Extending a lower bound as orbitals are added: 8 electrons in 6 orbitals of methyl hydroperoxide with its O2–O3 bond stretched to 1.65 Å

Methyl hydroperoxide (CH₄O₂, SMILES COO, with its heavy atoms numbered from the left), with its O2–O3 bond stretched from 1.43 to 1.65 Å. Bond lengths in Å: O3–H7 0.97. We keep 8 electrons in 6 localized RHF/def2-SVP orbitals, and freeze the other 18. Filled in the mean field: 1 = σ(O3–H7), 2 = sp(O3), 3 = p(O3), 4 = σ(O2–O3). Empty: 5 = σ*(O2–O3), 6 = σ*(O3–H7).

Let a_p and b_p remove an up and a down electron from orbital p, and E_pq = a_p†a_q + b_p†b_q. Then H = Σ h_pq E_pq + ½ Σ (pq|rs) (E_pq E_rs − δ_qr E_ps) is defined by these rounded integrals, with h_pq = h_qp and (pq|rs) = (qp|rs) = (rs|pq). Any others are set to zero. That can drop small repulsion integrals, apart from their mean field, which we add to h. With that and the rounding, this H is only a model of the active space. Energies are in millihartree.
h11 = −5237, h22 = −5245, h33 = −4978, h44 = −4281, h55 = −3861, h66 = −3604, h12 = −353, h14 = −154, h15 = 74, h16 = −909, h24 = −193, h25 = 23, h26 = 33, h45 = 1042, h46 = 50, h56 = −52
(11|11) = 875, (11|22) = 573, (11|33) = 669, (11|44) = 493, (11|55) = 496, (11|66) = 708, (22|22) = 893, (22|33) = 732, (22|44) = 521, (22|55) = 539, (22|66) = 509, (33|33) = 787, (33|44) = 530, (33|55) = 537, (33|66) = 555, (44|44) = 637, (44|55) = 627, (44|66) = 419, (55|55) = 657, (55|66) = 422, (66|66) = 665
(12|12) = 20, (13|13) = 66, (14|14) = 32, (15|15) = 31, (16|16) = 173, (23|23) = 110, (24|24) = 45, (25|25) = 56, (26|26) = 37, (34|34) = 24, (35|35) = 24, (36|36) = 26, (45|45) = 227, (46|46) = 14, (56|56) = 16
(11|12) = 28, (11|15) = −14, (11|16) = 106, (11|24) = −9, (11|25) = 21, (11|26) = 51, (11|45) = −175, (11|46) = 13, (22|12) = 8, (22|14) = −11, (22|15) = 15, (22|16) = 161, (22|25) = 14, (22|26) = −57, (22|45) = −203, (22|46) = −32, (22|56) = 39, (33|12) = 36, (33|14) = 13, (33|15) = −12, (33|16) = 171, (33|24) = 16, (33|45) = −194, (33|46) = −9, (33|56) = 15, (44|12) = 9, (44|14) = 38, (44|15) = −31, (44|16) = 101, (44|24) = 41, (44|25) = −48, (44|26) = −15, (55|12) = 14, (55|14) = 27, (55|15) = −23, (55|16) = 113, (55|24) = 24, (55|25) = −38, (55|26) = −12, (55|45) = 14, (66|12) = 8, (66|16) = 21, (66|25) = 14, (66|26) = 43, (66|45) = −136, (66|46) = 12
(12|15) = 8, (12|16) = 26, (12|24) = −13, (12|25) = 16, (12|26) = 16, (12|45) = −14, (13|23) = 50, (13|34) = 12, (13|35) = −10, (13|36) = 33, (14|15) = −30, (14|16) = 12, (14|24) = 18, (14|25) = −21, (14|46) = 13, (14|56) = −17, (15|24) = −18, (15|25) = 21, (15|46) = −15, (15|56) = 18, (16|26) = −18, (16|45) = −71, (16|46) = −14, (23|34) = 17, (23|35) = −14, (23|36) = 21, (24|25) = −48, (24|26) = −19, (24|45) = −12, (25|26) = 21, (25|45) = −11, (25|56) = 8, (34|35) = −23, (46|56) = −14

We have numbered the empty orbitals roughly in order of falling occupation, from a preliminary diagonalization of the whole active space. We begin with orbitals 1 to 5, dropping every term of H that has another, and then bring back orbital 6. H, E₀, the operators and the sums over orbitals always refer to the orbitals kept so far.

E₀ is the lowest energy of this finite-basis H for 8 electrons with total spin 0. ⟨H⟩ is linear in the moments γ_pq = ⟨E_pq⟩ and Γ(pq|rs) = ⟨E_pq E_rs⟩ − δ_qr γ_ps, the spin-free one- and two-electron reduced density matrices (RDMs). As H is real, we can take the state to be real, with γ_pq = γ_qp and Γ(pq|rs) = Γ(rs|pq) = Γ(qp|sr). Minimizing ⟨H⟩ over all values of the moments that meet a chosen set of necessary conditions is a semidefinite program, and gives a lower bound (the variational 2-RDM method, or bootstrap).

Our operators are the excitations E_pq, the triplet excitations M_pq = √6 b_p†a_q, the singlet pairs S_pq = b_q a_p + b_p a_q, the triplet pairs T_pq = √6 a_q a_p, the hole pairs S† and T†, and c_p = √2 a_p and c†. The square roots only clear fractions. Averaging a state over all directions of its spin leaves γ and Γ unchanged, so we always do so, for trial states too. Then γ and Γ determine the averages of our operators' products. Normal ordering gives
⟨E_pq†E_rs⟩ = δ_pr γ_qs + Γ(qp|rs)
⟨M_pq†M_rs⟩ = 3δ_pr γ_qs − Γ(qp|rs) − 2Γ(qs|rp)
⟨S_pq†S_rs⟩ = Γ(pr|qs) + Γ(ps|qr)
⟨T_pq†T_rs⟩ = Γ(pr|qs) − Γ(ps|qr)
For holes, add 2δ_pq w_rs + 2δ_rs w_pq − δ_ps w_rq − δ_rq w_ps to each Γ(pq|rs), where w = δ − γ.

The N-representability conditions that we impose are:
- Sum rules, two for the number of electrons and one for the total spin: Σ γ_pp = 8, Σ_r Γ(pq|rr) = 7γ_pq and Σ_r Γ(pr|rq) = −2γ_pq.
- Box bounds: 0 ≤ γ_pp ≤ 2, 0 ≤ Γ(pp|qq) ≤ 4, and any other γ is within ±1 and Γ within ±2.
- ⟨A†A⟩ ≥ 0 for each single operator A above.
- The square O†O has ⟨O†O⟩ ≥ 0 for every real combination O of the operators in a chosen basis, so that their moment matrix ⟨A†B⟩ is positive semidefinite. It has a block for each type of operator, and the constant 1 counts as type E. Complete blocks give the P (S, T), Q (S†, T†) and G (E, M) conditions. With only two holes, as at the start, Q alone would already be exact.

This H is small enough to diagonalize, so we do that first. To make a trial state, we take the main kets of the exact lowest state, and optimize and round their amplitudes. This trial state, which we don't normalize, gives an upper bound. In its kets, pq creates the singlet pair a_p†b_q† + a_q†b_p†, and pp creates a_p†b_p†.
ψ = 100|11 22 33 44⟩ − 24|11 22 33 55⟩ − 4|11 24 33 55⟩ − 3|11 33 44 55⟩ − 2|11 22 44 55⟩ − 2|11 25 33 44⟩ + |11 22 33 45⟩ − |14 22 33 55⟩ − |22 33 44 55⟩
Its energy is U ≈ −22868.893, and its correlation energy, counted from its first ket, is 57. The orbitals hold 2.00, 1.99, 2.00, 1.89 and 0.12 electrons. By the gap we mean U minus the lower bound, and by a gain or loss a rise or fall of the lower bound. We also solve with complete blocks beforehand, and use that bound and E₀ to judge our progress and decide when to stop.

We start with these operators in the basis:
Complete blocks: S†, T†
The bound is then −22869.031.

At each step we look for single operators or small groups that would rule out the current minimizer, and shortlist them, mainly by cheap estimates that use ψ. We try each candidate by solving again, and keep the one that raises the bound most per operator. Those that we show or work through are picked afterwards: the winner, and a sample that favours large gains and violations. Choices are made before rounding, and ties or very near ties are broken arbitrarily. Gains, losses and computed bounds follow from the rounded gaps, so a very small gain or loss shows as zero. Moments, matrix entries, weights and other diagnostics are each rounded from unrounded values, so they can disagree in the last digits, or show as zero when small. Numbers are computed in floating point unless they are called proved. Proved bounds are rounded outwards, and the windows between them come from the printed numbers, as do percentages. By the minimizer we mean the optimal moments, taken near their analytic centre if they aren't unique.

We add nothing here, and accept this gap against the 0.138 that complete blocks would leave. We try removing each operator in turn, and drop T13†, T23†, T34† and T35†, which add little. The gap is then 0.138.

The sum-of-squares certificate for the conditions that we chose, rounded to rational numbers and verified in exact arithmetic, proves E₀ ≥ −22869.032.

With the trial state, we have proved −22869.032 ≤ E₀ ≤ −22868.893, a window of 0.139, or 0.24% of ψ's correlation energy. Our earlier diagonalization gave E₀ ≈ −22869.031, so the lower bound is off by 0.001 and the upper by 0.138.

Now bring back orbital 6, σ*(O3–H7). That can lower E₀, so the last lower bound need not hold.

As before, we first diagonalize H, solve with complete blocks, and make a trial state:
ψ = 500|11 22 33 44⟩ − 114|11 22 33 55⟩ − 43|22 33 44 66⟩ − 20|11 24 33 55⟩ − 15|11 33 44 55⟩ − 12|12 33 44 66⟩ + 11|22 33 55 66⟩ − 9|11 22 44 55⟩ − 9|11 33 44 66⟩ − 9|14 22 33 56⟩ − 7|11 22 44 66⟩ − 7|11 25 33 44⟩ + 7|16 22 33 45⟩ − 6|22 33 44 55⟩ − 5|11 33 44 56⟩ − 5|14 22 33 66⟩ + 4|11 22 33 45⟩ − 4|16 22 33 44⟩ − 3|11 22 33 66⟩ + 3|12 33 55 66⟩ − 3|14 22 33 55⟩ + 2|11 24 33 56⟩ + 2|11 33 55 66⟩ + 2|24 33 55 66⟩
Its energy is U ≈ −22891.559, and its correlation energy, counted from its first ket, is 80. The orbitals hold 1.98, 1.99, 2.00, 1.90, 0.11 and 0.02 electrons.

With the basis that we have, the bound is −29514.

The dual solution is a certificate: it writes ⟨H⟩ as the bound plus nonnegative terms, such as weighted squares. A term's slack is its value in ψ, so the slacks add up to the gap and show where the bound, or ψ, falls short. In a tight certificate, an operator's square can therefore have a large weight only if the operator nearly annihilates ψ. A certificate's split into squares isn't unique, so squares that we quote in different places can come from different splits.

No operator in the basis acts on the new orbital yet. So for as long as box bounds account for over 30% of the gap, we try whole classes of operators that do, and keep the class that gains most per operator if it closes at least a fifth of the gap. The gap is 6622.
Terms with most slack, taking at most one from each block: 251(2 − Γ(16|66)) has 502; 173(2 + Γ(16|16)) has 316; 142(2 − Γ(16|54)) has 288.
The off-diagonal moments that lower the minimizer's energy most, relative to ψ, are γ45 = −1 (0.01 in ψ; coefficient 2084 in ⟨H⟩, counting every term with this moment), γ16 = 0.57 (−0.01 in ψ; coefficient −1818 in ⟨H⟩), γ12 = 1.00 (0.00 in ψ; coefficient −706 in ⟨H⟩) and Γ(16|33) = −2 (−0.03 in ψ; coefficient 342 in ⟨H⟩).
add | gain
E16, E26, E36, E46, E56 | 514
E16, E26, E36, E46, E56, E61, E62, E63, E64, E65, E66 | 2007
E61, E62, E63, E64, E65 | 50
M16, M26, M36, M46, M56 | 707
M16, M26, M36, M46, M56, M61, M62, M63, M64, M65, M66 | 2297
M61, M62, M63, M64, M65 | 297
S16, S26, S36, S46, S56, S66 | 1636
S16†, S26†, S36†, S46†, S56†, S66† | 4841
T16, T26, T36, T46, T56 | 75
T16†, T26†, T36†, T46†, T56† | 592
We keep S16†, S26†, S36†, S46†, S56† and S66†.

The gap is 1781.
Off the diagonal, the energy is lowered most by Γ(16|33) = −2 (−0.03 in ψ; coefficient 342 in ⟨H⟩), Γ(16|22) = −2 (−0.03 in ψ; coefficient 322 in ⟨H⟩), Γ(33|45) = 1.62 (0.02 in ψ; coefficient −388 in ⟨H⟩) and Γ(16|54) = 1.97 (−0.03 in ψ; coefficient −142 in ⟨H⟩).
add | gain
E16, E26, E36, E46, E56 | 403
E16, E26, E36, E46, E56, E61, E62, E63, E64, E65, E66 | 435
E61, E62, E63, E64, E65 | 124
M16, M26, M36, M46, M56 | 291
M16, M26, M36, M46, M56, M61, M62, M63, M64, M65, M66 | 329
M61, M62, M63, M64, M65 | 1
S16, S26, S36, S46, S56, S66 | 47
T16, T26, T36, T46, T56 | 386
T16†, T26†, T36†, T46†, T56† | 1460
We keep T16†, T26†, T36†, T46† and T56†.

If a square averages to −v at the minimizer, forcing it up to zero should raise the bound by about kv²/2, where k is its stiffness. A new operator often gains more than that, since it allows other squares too. One extra solve gives the stiffness of every square: 1/k = gᵀ(∇²Φ)⁻¹g, where g is the gradient of that average with respect to the independent moments, and Φ = −μ Σ log det is the interior-point solver's barrier, summed over the blocks and scalar inequalities, at the central path's point with μ = gap/200.

Step 1. The gap is 321. We try 13 candidates, and show 9.
Slack in each block or other part of the certificate, leaving out any that rounds to zero: box bounds 16, single operators 4, S† 190, T† 111.
Terms with most slack: the square of S46† − 0.82 S56† − 0.66 S15† + 0.36 S14† + … with weight 98 has 134; the square of T14† + 0.99 T46† + 0.86 T15† + 0.68 T56† + … with weight 38 has 106.
(a) The minimizer has γ56 = −0.96 (0.00 in ψ; coefficient −104 in ⟨H⟩) and Γ(34|53) = −0.82 (−0.01 in ψ; coefficient −46 in ⟨H⟩). For A = E35, B = E36 and C = E34,
⟨A†A⟩ = γ55 + Γ(35|53) = 0.00
⟨A†B⟩ = γ56 + Γ(35|63) = −1.58, ⟨B†B⟩ = γ66 + Γ(36|63) = 0
⟨A†C⟩ = γ45 + Γ(34|53) = −1.10, ⟨B†C⟩ = γ46 + Γ(34|63) = −0.80, ⟨C†C⟩ = γ44 + Γ(34|43) = 0.00
So O = A + 0.9B + 0.8C has ⟨O†O⟩ = −5.8, against less than 0.01 in ψ.
Adding E34, E35 and E36 would give the enlarged matrix the lowest eigenvalue −2.3, whose eigenvector's square has stiffness 38, which suggests a gain of 101. They gain 78.
(b) The minimizer has γ56 = −0.96 (0.00 in ψ; coefficient −104 in ⟨H⟩). For A = T35† and B = T36†,
⟨A†A⟩ = 6 − 3γ33 − 3γ55 + Γ(33|55) − Γ(35|53) = 0.00
⟨A†B⟩ = −3γ56 + Γ(33|56) − Γ(35|63) = 3.16, ⟨B†B⟩ = 6 − 3γ33 − 3γ66 + Γ(33|66) − Γ(36|63) = 0.00
So O = A − B has ⟨O†O⟩ = −6.3, against less than 0.01 in ψ.
Adding T35† would give eigenvalue −3.2 and stiffness 12, so we expect 61. It gains 24.
(c) The minimizer has γ56 = −0.96 (0.00 in ψ; coefficient −104 in ⟨H⟩), Γ(35|63) = −0.62 (0.00 in ψ; coefficient 0 in ⟨H⟩), γ55 = 0.35, γ66 = 0.14, Γ(35|53) = −0.35 and Γ(36|63) = −0.14. For O = E35 + E36,
⟨O†O⟩ = [γ55 + Γ(35|53)] + [γ66 + Γ(36|63)] + 2[γ56 + Γ(35|63)] = 0.00 + 0.00 − 3.16 = −3.16, against less than 0.01 in ψ.
Adding E35 and E36 would give eigenvalue −1.6 and stiffness 47, so we expect 60. They gain 24.
Gains from other candidates: E46 and E56 → 42; E55 and E56 → 19; M45 and M66 → 47; M54, M65 and M66 → 24; T46 and T56 → 38; T34† → 14.
We keep E34, E35 and E36. Since E34 puts an electron into the nearly full p(O3), it nearly annihilates ψ, and its square averages to only 0.0010 there. The new certificate has E34 in the square of E35 + 0.93 E34 + 0.55 E36, with weight 28, and its cross terms with E34 supply 29 of the coefficient 100 of γ46 in ⟨H⟩.

Step 2. The gap is 243.4. We try 14 candidates.
As a check, we then solve for each operator not yet in block E, with these gains: the constant → 0.0; E11 → 0.0; E12 → 0.0; E13 → 0.0; E14 → 0.0; E15 → 0.0; E16 → 0.0; E21 → 0.0; E22 → 0.0; E23 → 0.0; E24 → 0.0; E25 → 0.0; E26 → 0.0; E31 → 61.8; E32 → 4.5; E33 → 0.0; E41 → 0.0; E42 → 0.0; E43 → 0.0; E44 → 0.0; E45 → 0.0; E46 → 0.0; E51 → 0.0; E52 → 0.0; E53 → 0.0; E54 → 0.0; E55 → 0.0; E56 → 0.0; E61 → 0.0; E62 → 0.0; E63 → 0.0; E64 → 0.0; E65 → 0.0; E66 → 0.0.
And for each not yet in block T†: T13† → 60.8; T23† → 2.9; T34† → 0.0; T35† → 0.0.
The best of these is also the best of our candidates. We keep E31, which moves an electron from σ(O3–H7) to p(O3). Since E31 puts an electron into the nearly full p(O3), it nearly annihilates ψ, and its square averages to only 0.0010 there. The new certificate has E31 in the square of E36 − 0.74 E31 − 0.32 E34 + …, with weight 71.

Step 3. The gap is 181.6. We try 14 candidates, and show 6.
(a) The minimizer has γ26 = −0.10 (0.00 in ψ; coefficient 66 in ⟨H⟩), Γ(36|63) = −0.11 (−0.02 in ψ; coefficient 26 in ⟨H⟩), γ22 = 1.94, γ66 = 0.11, Γ(23|32) = −1.94 and Γ(23|36) = −0.03. For O = E32 + E36,
⟨O†O⟩ = [γ22 + Γ(23|32)] + [γ66 + Γ(36|63)] + 2[γ26 + Γ(23|36)] = 0.00 + 0.00 − 0.26 = −0.26, against 0.001 in ψ.
Adding E32 would give eigenvalue −0.19 and stiffness 61, so we expect 1.1. It gains 3.5.
(b) The minimizer has Γ(46|65) = 0.25 (0.00 in ψ; coefficient −28 in ⟨H⟩), Γ(45|66) = 0.25 (0.00 in ψ; coefficient −272 in ⟨H⟩), Γ(44|66) = 0.10, Γ(46|64) = 0.04, Γ(55|66) = 0.18 and Γ(56|65) = −0.04. For O = S46 − S56,
⟨O†O⟩ = [Γ(44|66) + Γ(46|64)] + [Γ(55|66) + Γ(56|65)] − 2[Γ(45|66) + Γ(46|65)] = 0.14 + 0.14 − 1.00 = −0.72, against 0.025 in ψ.
Adding S46 and S56 would give eigenvalue −0.35 and stiffness 320, so we expect 20. They gain 20.6.
Gains from other candidates: E56 and E65 → 14.2; M56 and M65 → 15.4; S55 and S66 → 15.4; T23† → 0.5.
We keep S46 and S56.

Step 4. The gap is 161.0. We try 28 candidates, and show 6.
Terms with most slack: the square of S14† − 0.91 S15† − 0.81 S26† − 0.71 S56† + … with weight 37 has 47; the square of T14† + 0.23 T56† + 0.14 T46† + 0.04 T16† + … with weight 120 has 32.
add | lowest eigenvector of the enlarged matrix | eigenvalue −v | eigenvector's square in ψ | k | kv²/2 | gain
M26, M45, M66 | 0.7 M66 − 0.6 M26 + 0.5 M45 | −0.51 | 0.078 | 190 | 25 | 17.6
M56, M65 | 0.7 M56 − 0.7 M65 | −3.8 | 0.20 | 4.2 | 30 | 10.1
S45, S55 | 0.8 S55 + 0.6 S45 − 0.1 S46 + … | −0.60 | 0.12 | 130 | 23 | 16.9
S55, S66 | 0.7 S55 + 0.7 S66 + 0.07 S56 − 0.05 S46 | −2.7 | 0.14 | 10 | 36 | 12.5
T13† | 0.9 T13† − 0.5 T36† | −0.18 | <0.001 | 180 | 2.9 | 5.1
T23† | 0.9 T23† + 0.4 T36† | −0.072 | 0.0002 | 35 | 0.1 | 0.2
We keep S45 and S55.

Step 5. The gap is 144.1. We try 26 candidates, and show 7.
Slack by part: single operators 6, S 6, S† 86, T† 46.
add | eigenvector | −v | in ψ | k | kv²/2 | gain
E16, E54, E66 | 0.8 E16 − 0.5 E66 − 0.3 E54 | −0.27 | 0.12 | 880 | 32 | 35.5
M56, M65 | 0.7 M56 − 0.7 M65 | −4.8 | 0.20 | 1.5 | 17 | 11.6
S16 | 0.7 S16 + 0.6 S55 + 0.2 S45 − 0.07 S46 + … | −0.29 | 0.092 | 170 | 7.1 | 8.9
S25 | 0.6 S25 − 0.5 S56 − 0.5 S55 − 0.3 S45 + … | −0.24 | 0.087 | 220 | 6.3 | 9.8
S66 | 0.7 S66 + 0.7 S55 + … | −3.2 | 0.14 | 3.6 | 18 | 11.5
T13† | 0.9 T13† − 0.5 T36† | −0.074 | 0.0004 | 170 | 0.5 | 1.4
T23† | 0.8 T23† + 0.6 T36† | −0.20 | 0.001 | 16 | 0.3 | 0.6
We keep E16, E54 and E66.

Step 6. The gap is 108.6. We try 30 candidates, and show 12.
Terms with most slack: the square of S11† + 0.46 S26† + 0.43 S66† − 0.35 S14† + … with weight 73 has 39; the square of E16 − 0.49 E66 − 0.21 E54 with weight 182 has 14.
(a) The minimizer has Γ(56|56) = −1.67 (0.01 in ψ; coefficient 16 in ⟨H⟩), Γ(55|55) = 0.14 and Γ(66|66) = 0.04. For O = S55 + S66,
⟨O†O⟩ = 2Γ(55|55) + 2Γ(66|66) + 4Γ(56|56) = 0.28 + 0.08 − 6.68 = −6.32, against 0.28 in ψ.
Adding S66 would give eigenvalue −3.2 and stiffness 1.3, so we expect 6.7. It gains 7.4.
(b) The minimizer has γ26 = −0.05 (0.00 in ψ; coefficient 66 in ⟨H⟩) and γ66 = 0.13 (0.02 in ψ). For A = T23† and B = T36†,
⟨A†A⟩ = 6 − 3γ22 − 3γ33 + Γ(22|33) − Γ(23|32) = 0
⟨A†B⟩ = 3γ26 + Γ(23|36) − Γ(26|33) = −0.24, ⟨B†B⟩ = 6 − 3γ33 − 3γ66 + Γ(33|66) − Γ(36|63) = 0.07
So O = A + 0.9B has ⟨O†O⟩ = −0.38, against 0.001 in ψ.
Adding T23† would give eigenvalue −0.21 and stiffness 13, so we expect 0.3. It gains 0.4.
(c) The minimizer has Γ(16|54) = 0.17 (−0.03 in ψ; coefficient −142 in ⟨H⟩) and Γ(16|45) = 0.37 (0.09 in ψ; coefficient −142 in ⟨H⟩). For A = E16, B = E45, C = E54 and D = E61,
⟨A†A⟩ = γ66 + Γ(16|61) = 0.12
⟨A†B⟩ = Γ(16|54) = 0.17, ⟨B†B⟩ = γ55 + Γ(45|54) = 0.14
⟨A†C⟩ = Γ(16|45) = 0.37, ⟨B†C⟩ = Γ(45|45) = −0.50, ⟨C†C⟩ = γ44 + Γ(45|54) = 1.75
⟨A†D⟩ = Γ(16|16) = −0.45, ⟨B†D⟩ = Γ(16|45) = 0.37, ⟨C†D⟩ = Γ(16|54) = 0.17, ⟨D†D⟩ = γ11 + Γ(16|61) = 1.87
So O = A − B − 0.4C + 0.4D has ⟨O†O⟩ = −0.91, against 0.19 in ψ.
Adding E45 and E61 would give eigenvalue −0.40 and stiffness 530, so we expect 42. They gain 46.4, and separately they gain 22.8 and 18.7.
Gains from other candidates: E25, E45 and E61 → 46.5; E45 → 22.8; E61 → 18.7; M26 and M66 → 5.2; M56 and M65 → 7.1; S12 → 2.7; S15 → 3.1; S25 → 8.6; S44 → 12.8.
We keep E45 and E61. To see why E16 and E61 go together, note that E16|22 33 44 66⟩ = E61|11 22 33 44⟩. These kets have amplitudes −43 and 500 in ψ, so they cancel in E16 + 0.086 E61. Its square averages to 0.0056 in ψ, against 0.020 for E16 alone. The new certificate has E61 in the square of E16 − 0.38 E45 − 0.34 E66 + 0.16 E61 + …, with weight 240, and its cross terms with E61 supply 76 of the coefficient 173 of Γ(16|16) in ⟨H⟩.

Step 7. The gap is 62.2. We try 31 candidates, and show 8.
Terms with most slack: the square of S26† + 0.79 S11† − 0.78 S45† − 0.71 S25† + … with weight 23 has 27.
(a) The minimizer has Γ(23|35) = 0.28 (0.02 in ψ; coefficient −28 in ⟨H⟩), γ22 = 1.94, γ25 = −0.01, γ55 = 0.18, Γ(23|32) = −1.92 and Γ(35|53) = −0.16. For O = E32 − E35,
⟨O†O⟩ = [γ22 + Γ(23|32)] + [γ55 + Γ(35|53)] − 2[γ25 + Γ(23|35)] = 0.02 + 0.02 − 0.54 = −0.50, against 0.002 in ψ.
Adding E32 would give eigenvalue −0.27 and stiffness 12, so we expect 0.4. It gains 0.4.
(b) The minimizer has Γ(56|56) = −1.78 (0.01 in ψ; coefficient 16 in ⟨H⟩), Γ(55|55) = 0.11 and Γ(66|66) = 0.01. For O = S55 + S66,
⟨O†O⟩ = 2Γ(55|55) + 2Γ(66|66) + 4Γ(56|56) = 0.22 + 0.02 − 7.12 = −6.88, against 0.28 in ψ.
Adding S66 would give eigenvalue −3.4 and stiffness 2.7, so we expect 16. It gains 12.5.
(c) The minimizer has γ66 = 0.07, Γ(55|66) = 0.08 and Γ(56|65) = 0.04. For O = M56 − M65,
⟨O†O⟩ = [3γ66 − 2Γ(55|66) − Γ(56|65)] + [3γ55 − 2Γ(55|66) − Γ(56|65)] + 6Γ(56|56) = 0.01 + 0.34 − 10.68 = −10.33, against 0.4 in ψ.
Adding M56 and M65 would give eigenvalue −5.2 and stiffness 1.2, so we expect 16. They gain 11.2.
Gains from other candidates: E56 and E65 → 11.2; S25 → 8.5; S26 → 7.1; T23† → 0.2; T23† and T35† → 0.4.
We keep S66, which takes a singlet pair from σ*(O3–H7).

In tables, O combines the new operators, and perhaps some already in the basis, so that its square has a negative average at the minimizer.

Steps 8 to 14, showing only what we keep:
step | gap | add | O | ⟨O†O⟩ | in ψ | gain
8 | 49.7 | S26 | S66 + 0.9 S26 | −0.43 | 0.052 | 12.6
9 | 37.1 | S44 | S55 + 0.8 S45 + 0.3 S44 | −0.23 | 0.043 | 7.9
10 | 29.17 | S16 | S16 + 0.6 S56 + 0.5 S55 | −0.20 | 0.064 | 6.29
11 | 22.88 | E62 | E16 + 0.1 E61 − 0.09 E54 − 0.08 E62 | −0.010 | 0.011 | 2.73
12 | 20.15 | S11 | S66 + 0.1 S11 | −0.038 | 0.0083 | 1.39
13 | 18.76 | E33 | E16 − 0.1 E54 + 0.1 E61 + 0.05 E33 − 0.05 E62 | −0.010 | 0.015 | 1.57
14 | 17.19 | S14 | S66 + 0.1 S11 − 0.1 S14 | −0.011 | 0.019 | 0.97

With 32 operators added, the gap is 16.22. We stop here to keep the program small. We try removing each operator in turn, and drop T36†, which adds little. The gap is then 16.22.

The sum-of-squares certificate for the conditions that we chose, rounded to rational numbers and verified in exact arithmetic, proves E₀ ≥ −22907.79. These are some of its main squares:
weight | operator | slack
378 | E16 − 0.16 E45 + 0.12 E61 − 0.11 E54 + … | 1.9
223 | S22† − 0.14 S26† + 0.11 S25† − 0.11 S11† + … | 1.2
118 | E45 + 0.23 E54 + 0.09 E66 − 0.06 E61 + … | 0.7
60 | S66 − 0.59 S16 + 0.41 S26 + 0.11 S11 + … | 0.8
47 | S45 + 0.98 S55 + 0.22 S44 + 0.18 S16 + … | 1.1
Note that E45|11 22 33 55⟩ = E54|11 22 33 44⟩. These kets have amplitudes −114 and 500 in ψ, so they cancel in E45 + 0.23 E54. Its square averages to 0.0076 in ψ, against 0.11 for E45 alone.

With the trial state, we have proved −22907.79 ≤ E₀ ≤ −22891.55, a window of 16.24, or 20% of ψ's correlation energy. Our earlier diagonalization gave E₀ ≈ −22891.98, so the lower bound is off by 15.81 and the upper by 0.43.

Here is a summary, with the gaps that complete blocks would leave, alone and with the T1 and T2 conditions (⟨O†O + OO†⟩ ≥ 0 for every cubic O):
orbitals | operators kept | gap | with P, Q and G | with T1 and T2 too
5 | 21 | 0.138 | 0.138 | 0.138
6 | 52 | 16.22 | 3.17 | 0.463